Moment hierarchy for the spin-1/2 XXZ model in a field on the pendant-spin square-kagome lattice, J = (1, 1, 1, 1), Δ = 2, h = 2

Spins 1/2 with Pauli matrices X, Y, Z sit on the infinite square-kagome lattice with one extra site hanging from every site. Its 2D cell has twelve sites (A1, A2, B1 to B4, C1, C2, D1 to D4), and B3(0,−1) is B3 shifted by (0,−1) cells. Each cell's 18 bonds form four symmetry classes:
class 1, J₁ = 1: A1–B1, A1–B2, A1–B3(0,−1), A1–B4(0,−1), A2–B1(−1,0), A2–B2, A2–B3(−1,0), A2–B4 (making a connected net)
class 2, J₂ = 1: B1–B2, B1–B3, B2–B4, B3–B4 (making squares)
class 3, J₃ = 1: A1–C2, A2–C1 (to the pendant sites, making dimers)
class 4, J₄ = 1: B1–D1, B2–D3, B3–D4, B4–D2 (to the pendant sites, making dimers)
H = Σ J (XᵢXⱼ + YᵢYⱼ + Δ ZᵢZⱼ) − h Σ Zᵢ counts each bond once, with Δ = 2 and h = 2. Bound the ground-state energy per site, e.

Bounds and proved ranges are rounded outwards (lower ends down, upper ends up), and the levels in the term-by-term sum down. Gaps and percentages come from the printed numbers.

Let t₁, t₂, t₃, t₄ be the means of ⟨XX + YY⟩ over each class, z₁, z₂, z₃, z₄ those of ⟨ZZ⟩ over each class and m(A), m(B), m(C), m(D) those of ⟨Z⟩ over each letter's sites. Then e = (2/3)t₁ + (1/3)t₂ + (1/6)t₃ + (1/3)t₄ + (4/3)z₁ + (2/3)z₂ + (1/3)z₃ + (2/3)z₄ − (1/3)m(A) − (2/3)m(B) − (1/3)m(C) − (2/3)m(D). Averaged over spin rotations about z, a bond has ⟨XX⟩ = ⟨YY⟩ = t/2. Let each bond take the field 0.4 |J| from an A site, 0.4 |J| from a B site, 2|J| from a C site and 2|J| from a D site. One bond splits into blocks with ZZ = −1 and 1, with levels −4, 0, 1.2, 2.8 in classes 1 and 2; −2 ± √6.56, −0.4, 4.4 in classes 3 and 4. Term by term, e ≥ −4 − (1/2) × 4.5613 > −6.2807.

Any state bounds e from above. These repeat a unit along the given cell vectors, perhaps with commuting or disjoint gates on top, so that interval arithmetic can evaluate them on the infinite lattice.
optimized unit | repeated by | e ≤
twelve unentangled spins | (1,0) (0,1) | −1.8888
twelve spins with 18 commuting gates exp(−iθSᶻSᶻ), one a bond, in local axes | (1,0) (0,1) | −2.2778
one 12-site cluster | (1,0) (0,1) | −2.4114
one 14-site and one 10-site cluster joined by three 4-site gates | (1,0) (0,2) | −2.4576

The matrix ⟨P†Q⟩ over any list of operators is positive semidefinite in every state. A ground state averaged over symmetries keeps its energy, so entries can be equated under translations and 8 point operations, and many vanish or coincide by spin symmetries and time reversal. Optimizing over the remaining entries, or moments, is a semidefinite program, whose dual certificate is verified in interval arithmetic. Lists are centred on A1, B1, C1 and D1, with 1 included, and reach is the sum of an operator's sites' distances from the centre, in bonds. For example, with A1, B1, C2, B2 as sites 0 to 3, the matrix's real part includes
P \ Q | X₀ | X₁ | X₂ | iZ₀Y₂ | iZ₀Y₃
X₀ | 1 | (1/2)t₁ | (1/2)t₃ | (1/2)t₃ | (1/2)t₁
X₁ | (1/2)t₁ | 1 | ⟨X₁X₂⟩ | 0 | 0
X₂ | (1/2)t₃ | ⟨X₁X₂⟩ | 1 | −z₃ | 0
iZ₀Y₂ | (1/2)t₃ | 0 | −z₃ | 1 | ⟨X₁X₂⟩
iZ₀Y₃ | (1/2)t₁ | 0 | 0 | ⟨X₁X₂⟩ | 1

rung | operators added (how many at each centre) | moments | e ≥ | relative gap to −2.4576 | seconds
1 | X, Y, Z to reach 1 (18+18+6+6); H's own bond strings to reach 1 (15+15+3+3) | 51 | −2.9108 | 18% | <0.1
2 | X, Y, Z to reach 2 (54+51+18+18); H's own bond strings to reach 2 (21+21+3+3) | 232 | −2.9108 | 18% | <0.1
3 | other Pauli strings on bonds to reach 2 (42+42+6+6) | 348 | −2.7600 | 12% | 0.1
4 | products of spins two steps apart to reach 2 (180+171+36+36) | 1347 | −2.6898 | 9.4% | 1
5 | other Pauli strings on bonds to reach 4 (150+138+42+42); three-spin products to reach 2 (270+270+0+0) | 3804 | −2.5836 | 5.1% | 15
Three-spin products live on connected triples.

Starting from rung 4's −2.6898, each group of operators is either dropped or extended by one shell, and the extensions' gains were used to choose rung 5:
operators | e ≥ if dropped | next reach (how many) | moments | e ≥ if extended
X, Y, Z | −2.7075 | 3 (108+108+54+51) | 2216 | −2.6846
H's own bond strings | −2.7207 | 3 (57+57+15+15) | 1903 | −2.6857
other Pauli strings on bonds | −2.7259 | 3 (114+114+30+30) | 1996 | −2.6363
products of spins two steps apart | −2.7600 | 3 (288+297+36+36) | 2599 | −2.6819
three-spin products | absent | 2 (270+270+0+0) | 1472 | −2.6399
Dropping products of spins two steps apart costs most, 0.0702 or 30% of that rung's gap. Of the extensions that were run, that of other Pauli strings on bonds gains most, 0.0535 or 23% of that rung's gap.

Rung 5 raises the −6.2807 found by hand to −2.5836, with a separate certificate that isn't printed. So −2.5836 ≤ e ≤ −2.4576, which is 0.5688 to 0.6948 below the unentangled state's −1.8888. Diagonalizing 12 sites with periods (1,0) (0,1) gives an uncertified −2.4677. Minimizing and maximizing a mean under rung 4 and e ≤ −2.4576 bounds it too.
symmetry-averaged mean | rung 5, uncertified | best trial state | proved range
t₁ | −0.491 | −0.233 | −1.020 to 0.086
t₂ | −0.510 | −0.623 | −1.318 to 0.680
t₃ | −1.097 | −1.597 | not run
t₄ | −1.076 | −1.194 | not run
z₁ | −0.283 | −0.192 | not run
z₂ | −0.290 | −0.330 | not run
z₃ | −0.435 | −0.874 | not run
z₄ | −0.416 | −0.485 | not run
m(A) | −0.009 | −0.195 | not run
m(B) | −0.003 | 0.092 | not run
m(C) | 0.547 | 0.286 | not run
m(D) | 0.560 | 0.373 | ≥ −0.530
XX on A1–D1 (2 steps) | 0.121 | not run | −0.291 to 0.446
XX on A1–B3 (2 steps) | 0.062 | not run | −0.373 to 0.380
XX on A1–D2 (3 steps) | −0.054 | not run | −0.607 to 0.611
XX on A1–C1 (3 steps) | −0.068 | not run | not run
XX on A1–D1(−1,0) (4 steps) | 0.049 | not run | not run

At other values of h, rung 4 and a state with commuting gates, its repeating unit and angles chosen afresh for each row, give these bounds, beside some of the rung's uncertified means:
h | e ≥ | e ≤ | relative gap | m(A) | m(B) | m(C) | m(D) | XX on A1–D1
0.5 | −2.5612 | −2.2457 | 14% | −0.003 | −0.002 | 0.04 | 0.04 | 0.11
1 | −2.5771 | −2.2445 | 15% | −0.003 | −0.003 | 0.09 | 0.09 | 0.11
1.5 | −2.6110 | −2.2512 | 16% | −0.004 | −0.01 | 0.20 | 0.21 | 0.13
2.5 | −2.8367 | −2.4451 | 16% | 0.01 | 0.01 | 0.70 | 0.69 | 0.14
3 | −3.0330 | −2.6752 | 13% | 0.04 | 0.04 | 0.81 | 0.81 | 0.12
4 | −3.5230 | −3.2546 | 8.2% | 0.17 | 0.17 | 0.94 | 0.94 | 0.08